Rotating before bounding: ten Majorana fermions with nine couplings

The γᵢ are Hermitian, with γᵢγⱼ + γⱼγᵢ = 2δᵢⱼ, and act on 32 states, of both fermion parities. A string is a Hermitian product such as iγ₁γ₂, and squares to 1. Enclose the lowest eigenvalue E₀ of
  (a) H = 2iγ₂γ₈ − iγ₃γ₁₀ + 2iγ₄γ₁₀ + 2iγ₈γ₉ + 2γ₁γ₄γ₇γ₁₀ − 2γ₂γ₃γ₅γ₈ − 2γ₂γ₅γ₆γ₁₀ − γ₂γ₇γ₈γ₉ + 2γ₃γ₄γ₇γ₁₀
  (b) H = iγ₂γ₈ + iγ₃γ₁₀ − iγ₄γ₁₀ − iγ₈γ₉ + γ₁γ₄γ₇γ₁₀ − γ₂γ₃γ₅γ₈ + γ₂γ₅γ₆γ₁₀ − γ₂γ₇γ₈γ₉ + γ₃γ₄γ₇γ₁₀

Bounds, including intermediate ones, are rounded outwards (lower ones down, upper ones up). Percentages come from the rounded numbers as printed.

(a) A sum Σ aP of mutually anticommuting strings squares to Σ a², so it is at least −√(Σ a²). Splitting the terms into such groups,
  −2γ₂γ₃γ₅γ₈ + 2iγ₈γ₉ ≥ −√(4 + 4) = −2√2
  −γ₂γ₇γ₈γ₉ − 2γ₂γ₅γ₆γ₁₀ + 2γ₁γ₄γ₇γ₁₀ + 2γ₃γ₄γ₇γ₁₀ ≥ −√(1 + 4 + 4 + 4) = −√13
  −iγ₃γ₁₀ + 2iγ₄γ₁₀ ≥ −√(1 + 4) = −√5
  2iγ₂γ₈ ≥ −2
and E₀ ≥ −2 − 2√2 − √5 − √13 ≥ −10.6701.

A unitary U = exp(iθG/2) keeps the spectrum but changes this bound, so G and θ can be chosen to improve it. A string P that anticommutes with G becomes U†PU = cP + i·sPG, where c = cos θ and s = sin θ. G = iγ₂γ₄γ₅γ₇γ₈γ₁₀ with c = 0.6, s = 0.8 sends
  −iγ₃γ₁₀ → −(3i/5)γ₃γ₁₀ + (4i/5)γ₂γ₃γ₄γ₅γ₇γ₈, 2iγ₈γ₉ → (6i/5)γ₈γ₉ + (8i/5)γ₂γ₄γ₅γ₇γ₉γ₁₀, 2γ₁γ₄γ₇γ₁₀ → 1.2γ₁γ₄γ₇γ₁₀ + 1.6γ₁γ₂γ₅γ₈, −2γ₂γ₃γ₅γ₈ → −1.2γ₂γ₃γ₅γ₈ − 1.6γ₃γ₄γ₇γ₁₀, −2γ₂γ₅γ₆γ₁₀ → −1.2γ₂γ₅γ₆γ₁₀ + 1.6γ₄γ₆γ₇γ₈, −γ₂γ₇γ₈γ₉ → −0.6γ₂γ₇γ₈γ₉ + 0.8γ₄γ₅γ₉γ₁₀, 2γ₃γ₄γ₇γ₁₀ → 1.2γ₃γ₄γ₇γ₁₀ − 1.6γ₂γ₃γ₅γ₈
and gives H′ = 2iγ₂γ₈ − (3i/5)γ₃γ₁₀ + (4i/5)γ₂γ₃γ₄γ₅γ₇γ₈ + 2iγ₄γ₁₀ + (6i/5)γ₈γ₉ + (8i/5)γ₂γ₄γ₅γ₇γ₉γ₁₀ + 1.2γ₁γ₄γ₇γ₁₀ + 1.6γ₁γ₂γ₅γ₈ − 2.8γ₂γ₃γ₅γ₈ − 0.4γ₃γ₄γ₇γ₁₀ − 1.2γ₂γ₅γ₆γ₁₀ + 1.6γ₄γ₆γ₇γ₈ − 0.6γ₂γ₇γ₈γ₉ + 0.8γ₄γ₅γ₉γ₁₀.

Grouping again,
  2iγ₂γ₈ − 1.2γ₂γ₅γ₆γ₁₀ + (8i/5)γ₂γ₄γ₅γ₇γ₉γ₁₀ ≥ −2.829
  1.6γ₁γ₂γ₅γ₈ − 2.8γ₂γ₃γ₅γ₈ + 1.6γ₄γ₆γ₇γ₈ + (6i/5)γ₈γ₉ + 0.8γ₄γ₅γ₉γ₁₀ ≥ −3.879
  (4i/5)γ₂γ₃γ₄γ₅γ₇γ₈ − (3i/5)γ₃γ₁₀ + 2iγ₄γ₁₀ ≥ −2.237
  −0.6γ₂γ₇γ₈γ₉ + 1.2γ₁γ₄γ₇γ₁₀ − 0.4γ₃γ₄γ₇γ₁₀ ≥ −1.4
so E₀ ≥ −10.345.

For an upper bound, use the original H and start from the uniform mixture with iγ₃γ₅ = iγ₁γ₇ = 1, iγ₂γ₈ = iγ₄γ₁₀ = −1. Apply U in turn for
  G = iγ₁γ₃, c₁ = 15/17, s₁ = 8/17
  G = iγ₂γ₉, c₂ = 15/17, s₂ = −8/17
  G = γ₂γ₄γ₅γ₆, c₃ = 24/25, s₃ = 7/25
  G = iγ₁γ₂γ₄γ₈γ₉γ₁₀, c₄ = 15/17, s₄ = −8/17
Only products of the fixed strings have nonzero means in the starting state, so ⟨iγ₂γ₈⟩ = −c₂c₃ = −72/85, ⟨iγ₃γ₁₀⟩ = 0, ⟨iγ₄γ₁₀⟩ = −c₃ = −24/25, ⟨iγ₈γ₉⟩ = s₂ = −8/17, ⟨γ₁γ₄γ₇γ₁₀⟩ = −c₁c₃c₄ = −216/289, ⟨γ₂γ₃γ₅γ₈⟩ = c₁c₂ = 225/289, ⟨γ₂γ₅γ₆γ₁₀⟩ = s₃ = 7/25, ⟨γ₂γ₇γ₈γ₉⟩ = −c₁c₃s₄ = 576/1445, ⟨γ₃γ₄γ₇γ₁₀⟩ = −s₁c₃ = −192/425. This gives ⟨H⟩ = 2·(−72/85) + 2·(−24/25) + 2·(−8/17) + 2·(−216/289) − 2·(225/289) − 2·(7/25) − 576/1445 + 2·(−192/425) ≤ −9.4693.

Hence −10.345 ≤ E₀ ≤ −9.4693, a gap of 9.2% of the trial energy's depth below the spectrum's mean (at 0). Numerically (uncertified) E₀ ≈ −9.6136, so the lower bound has 84% of the slack.

(b) Grouping the terms,
  −γ₂γ₃γ₅γ₈ − iγ₈γ₉ ≥ −√(1 + 1) = −√2
  −γ₂γ₇γ₈γ₉ + γ₂γ₅γ₆γ₁₀ + γ₁γ₄γ₇γ₁₀ + γ₃γ₄γ₇γ₁₀ ≥ −√(1 + 1 + 1 + 1) = −2
  iγ₃γ₁₀ − iγ₄γ₁₀ ≥ −√(1 + 1) = −√2
  iγ₂γ₈ ≥ −1
and E₀ ≥ −3 − 2√2 ≥ −5.8285.

G = iγ₂γ₉ with c = 0.6, s = 0.8 sends
  iγ₂γ₈ → (3i/5)γ₂γ₈ + (4i/5)γ₈γ₉, −iγ₈γ₉ → −(3i/5)γ₈γ₉ + (4i/5)γ₂γ₈, −γ₂γ₃γ₅γ₈ → −0.6γ₂γ₃γ₅γ₈ − 0.8γ₃γ₅γ₈γ₉, γ₂γ₅γ₆γ₁₀ → 0.6γ₂γ₅γ₆γ₁₀ − 0.8γ₅γ₆γ₉γ₁₀
and gives H′ = (7i/5)γ₂γ₈ + (i/5)γ₈γ₉ + iγ₃γ₁₀ − iγ₄γ₁₀ + γ₁γ₄γ₇γ₁₀ − 0.6γ₂γ₃γ₅γ₈ − 0.8γ₃γ₅γ₈γ₉ + 0.6γ₂γ₅γ₆γ₁₀ − 0.8γ₅γ₆γ₉γ₁₀ − γ₂γ₇γ₈γ₉ + γ₃γ₄γ₇γ₁₀.

Grouping again,
  (7i/5)γ₂γ₈ − 0.8γ₃γ₅γ₈γ₉ ≥ −1.613
  −0.6γ₂γ₃γ₅γ₈ + (i/5)γ₈γ₉ ≥ −0.633
  −γ₂γ₇γ₈γ₉ + 0.6γ₂γ₅γ₆γ₁₀ + γ₁γ₄γ₇γ₁₀ + γ₃γ₄γ₇γ₁₀ − 0.8γ₅γ₆γ₉γ₁₀ ≥ −2
  iγ₃γ₁₀ − iγ₄γ₁₀ ≥ −1.415
so E₀ ≥ −5.661.

For an upper bound, use the original H and start from the uniform mixture with iγ₃γ₅ = iγ₄γ₁₀ = 1, iγ₁γ₇ = iγ₂γ₈ = −1. Apply U in turn for
  G = iγ₁γ₂γ₄γ₈γ₉γ₁₀, c₁ = 21/29, s₁ = −20/29
  G = iγ₂γ₉, c₂ = 15/17, s₂ = 8/17
  G = iγ₃γ₄, c₃ = 12/13, s₃ = 5/13
  G = γ₂γ₄γ₅γ₆, c₄ = 24/25, s₄ = 7/25
Then ⟨iγ₂γ₈⟩ = −c₂c₄ = −72/85, ⟨iγ₃γ₁₀⟩ = −s₃ = −5/13, ⟨iγ₄γ₁₀⟩ = c₃c₄ = 288/325, ⟨iγ₈γ₉⟩ = s₂ = 8/17, ⟨γ₁γ₄γ₇γ₁₀⟩ = −c₁c₃c₄ = −6048/9425, ⟨γ₂γ₃γ₅γ₈⟩ = c₂c₃ = 180/221, ⟨γ₂γ₅γ₆γ₁₀⟩ = −c₃s₄ = −84/325, ⟨γ₂γ₇γ₈γ₉⟩ = −s₁c₄ = 96/145, ⟨γ₃γ₄γ₇γ₁₀⟩ = 0. This gives ⟨H⟩ = −72/85 − 5/13 − 288/325 − 8/17 − 6048/9425 − 180/221 − 84/325 − 96/145 ≤ −4.9651.

Hence −5.661 ≤ E₀ ≤ −4.9651, a gap of 14% of the trial energy's depth below the spectrum's mean (at 0). Numerically E₀ ≈ −5.2309, so the lower bound has 62% of the slack.